Moment hierarchy for the transverse-field Ising antiferromagnet on a modulated pyrochlore lattice, J = (1, 0.8), h = 1

Spins 1/2 with Pauli matrices X, Y, Z sit on an infinite pyrochlore lattice with a periodic pattern of couplings. Its 3D cell has four sites (A1 to A3, B), and B(1,0,0) is B shifted by (1,0,0) cells. Each cell's twelve bonds form two symmetry classes:
class 1, J₁ = 1: A1–B, A1–B(1,0,0), A2–B, A2–B(1,0,1), A3–B, A3–B(1,−1,0) (making a connected net)
class 2, J₂ = 0.8: A1–A2, A1–A2(0,0,−1), A1–A3, A1–A3(0,1,0), A2–A3, A2–A3(0,1,1) (making sheets)
H = Σ J ZᵢZⱼ − h Σ Xᵢ counts each bond once, with h = 1. Bound the ground-state energy per site, e.

Bounds and proved ranges are rounded outwards (lower ends down, upper ends up). Gaps and percentages come from the printed numbers.

Let z₁, z₂ be the means of ⟨ZZ⟩ over each class and x(A), x(B) those of ⟨X⟩ over each letter's sites. Then e = 1.5 z₁ + 1.2 z₂ − 0.75 x(A) − 0.25 x(B). Squares give a first bound. Products are symmetrized, so that anticommuting strings cancel, and a string outside H is bounded by ±1.
Call A1 site 0 and B, B(1,0,0), A2, A3, A2(0,0,−1), A3(0,1,0) sites 1 to 6, with T₁ = Z₀Z₁+Z₀Z₂, T₂ = Z₀Z₃+Z₀Z₄+Z₀Z₅+Z₀Z₆ and T₃ = X₀. For V = −1.77 − 0.41 T₁ − 0.32 T₂ + T₃,
  0 ≤ V² = 3.1329 + 1.4514 T₁ + 1.1328 T₂ − 3.54 T₃ + 0.1681 T₁² + 0.2624 T₁T₂ − 0.82 T₁T₃ + 0.1024 T₂² − 0.64 T₂T₃ + T₃².
On average T₁ = 2z₁, T₂ = 4z₂, T₃ = x(A), T₁² ≤ 4, T₁T₂ ≤ 4 + 4z₁, T₁T₃ = 0, T₂² ≤ 12 + 4z₂, T₂T₃ = 0 and T₃² = 1, so 3.9524 z₁ + 4.9408 z₂ − 3.54 x(A) ≥ −7.0837.
Call B site 0 and A1, A2, A3, A1(−1,0,0), A2(−1,0,−1), A3(−1,1,0) sites 1 to 6, with T₁ = Z₀Z₁+Z₀Z₂+Z₀Z₃+Z₀Z₄+Z₀Z₅+Z₀Z₆ and T₂ = X₀. For V = −2.07 − 0.43 T₁ + T₂,
  0 ≤ V² = 4.2849 + 1.7802 T₁ − 4.14 T₂ + 0.1849 T₁² − 0.86 T₁T₂ + T₂².
On average T₁ = 6z₁, T₂ = x(B), T₁² ≤ 24 + 12z₂, T₁T₂ = 0 and T₂² = 1, so 10.6812 z₁ + 2.2188 z₂ − 4.14 x(B) ≥ −9.7225.
Multiplying by 0.2119 and 0.06039 and adding gives e ≥ −2.08818 + R, with the remainder R = 0.01745 z₁ + 0.01906 z₂ + 0.00013 x(A) + 0.00002 x(B) (rounded away from zero). Since z₁ ≥ −1, z₂ ≥ −1, x(A) ≥ −1 and x(B) ≥ −1, R ≥ −0.03666. So e ≥ −2.1249.

Any state bounds e from above. These repeat a unit along the given cell vectors, perhaps with commuting or disjoint gates on top, so that interval arithmetic can evaluate them on the infinite lattice.
optimized unit | repeated by | e ≤
four unentangled spins | (1,0,0) (0,1,0) (0,0,1) | −1.1884
four spins with 12 commuting gates exp(−iθSᶻSᶻ), one a bond, in local axes | (1,0,0) (0,1,0) (0,0,1) | −1.2941
one 16-site cluster | (1,0,2) (1,0,0) (1,−2,0) | −1.2442
one 16-site cluster joined by three 4-site gates | (1,1,1) (1,−1,1) (1,−1,−1) | −1.3147

The matrix ⟨P†Q⟩ over any list of operators is positive semidefinite in every state. A ground state averaged over symmetries keeps its energy, so entries can be equated under translations and 12 point operations, and many vanish or coincide by spin symmetries and time reversal. Optimizing over the remaining entries, or moments, is a semidefinite program, whose dual certificate is verified in interval arithmetic. Lists are centred on A1 and B, with 1 included, and reach is the sum of an operator's sites' distances from the centre, in bonds. For example, with A1, B, A2, B(1,0,0) as sites 0 to 3, the matrix's real part includes
P \ Q | Z₀ | Z₁ | Z₂ | Z₃ | iY₀
Z₀ | 1 | z₁ | z₂ | z₁ | x(A)
Z₁ | z₁ | 1 | z₁ | ⟨Z₁Z₃⟩ | 0
Z₂ | z₂ | z₁ | 1 | ⟨Z₂Z₃⟩ | 0
Z₃ | z₁ | ⟨Z₁Z₃⟩ | ⟨Z₂Z₃⟩ | 1 | 0
iY₀ | x(A) | 0 | 0 | 0 | 1

rung | operators added (how many at each centre) | moments | e ≥ | relative gap to −1.3147 | uncertified z₁, z₂, x(A), x(B) | seconds
1 | X, Y, Z to reach 1 (21+21); H's own bond strings to reach 1 (6+6) | 36 | −1.3992 | 6.4% | −0.31, −0.15, 0.78, 0.69 | <0.1
2 | X, Y, Z to reach 2 (75+75); H's own bond strings to reach 4 (48+48) | 398 | −1.3803 | 5.0% | −0.30, −0.15, 0.78, 0.68 | 0.2
3 | other Pauli strings on bonds to reach 2 (96+96) | 1062 | −1.3509 | 2.8% | −0.26, −0.14, 0.81, 0.71 | 1
4 | X, Y, Z to reach 3 (219+219); H's own bond strings to reach 5 (102+102); other Pauli strings on bonds to reach 3 (240+240) | 3998 | −1.3456 | 2.4% | −0.26, −0.15, 0.81, 0.72 | 26

Starting from rung 3's −1.3509, each group of operators is either dropped or extended by one shell, and the extensions' gains were used to choose rung 4:
operators | e ≥ if dropped | next reach (how many) | moments | e ≥ if extended
X, Y, Z | −1.3723 | 3 (219+219) | 1792 | −1.3489
H's own bond strings | −1.3520 | 5 (102+102) | 1573 | −1.3508
other Pauli strings on bonds | −1.3803 | 3 (240+240) | 2446 | −1.3472
products of spins two steps apart | absent | 2 (243+243) | 3198 | −1.3471
Dropping other Pauli strings on bonds costs most, 0.0294 or 81% of that rung's gap.

Rung 4 raises the −2.1249 worked out above to −1.3456, with a separate certificate that isn't printed. So −1.3456 ≤ e ≤ −1.3147, which is 0.1263 to 0.1572 below the unentangled state's −1.1884. Diagonalizing 16 sites with periods (1,1,1) (1,−1,1) (1,−1,−1) gives an uncertified −1.3464, which the lower bound rules out for the infinite lattice. Minimizing and maximizing a mean under rung 3 and e ≤ −1.3147 bounds it too.
symmetry-averaged mean | rung 4, uncertified | best trial state | proved range
z₁ | −0.255 | −0.213 | −0.405 to −0.135
z₂ | −0.146 | −0.132 | −0.271 to 0.025
x(A) | 0.809 | 0.854 | not run
x(B) | 0.720 | 0.782 | 0.405 to 0.909
ZZ on A1–A2(1,0,0) (2 steps) | 0.079 | not run | −0.155 to 0.321
ZZ on A1–A2(0,1,0) (2 steps) | 0.023 | not run | −0.260 to 0.442
ZZ on A1–A1(1,−1,0) (3 steps) | −0.020 | not run | −0.494 to 0.449
ZZ on A1–A1(0,1,1) (3 steps) | −0.004 | not run | not run
ZZ on A1–A1(1,1,1) (4 steps) | 0.011 | not run | not run

At other values of h, rung 3 and a state with commuting gates, its repeating unit and angles chosen afresh for each row, give these bounds, beside the rung's uncertified means:
h | e ≥ | e ≤ | relative gap | z₁ | z₂ | x(A) | x(B) | ZZ on A1–A2(1,0,0)
0.25 | −0.9233 | −0.9184 | 0.53% | −0.33 | −0.31 | 0.22 | 0.17 | 0.10
0.5 | −1.0143 | −0.9765 | 3.9% | −0.33 | −0.22 | 0.54 | 0.42 | 0.12
0.75 | −1.1661 | −1.0858 | 7.4% | −0.30 | −0.17 | 0.72 | 0.60 | 0.10
1.25 | −1.5541 | −1.5143 | 2.6% | −0.23 | −0.13 | 0.86 | 0.78 | 0.07
1.5 | −1.7688 | −1.7398 | 1.7% | −0.20 | −0.12 | 0.89 | 0.83 | 0.06
2 | −2.2189 | −2.2021 | 0.76% | −0.17 | −0.11 | 0.93 | 0.89 | 0.04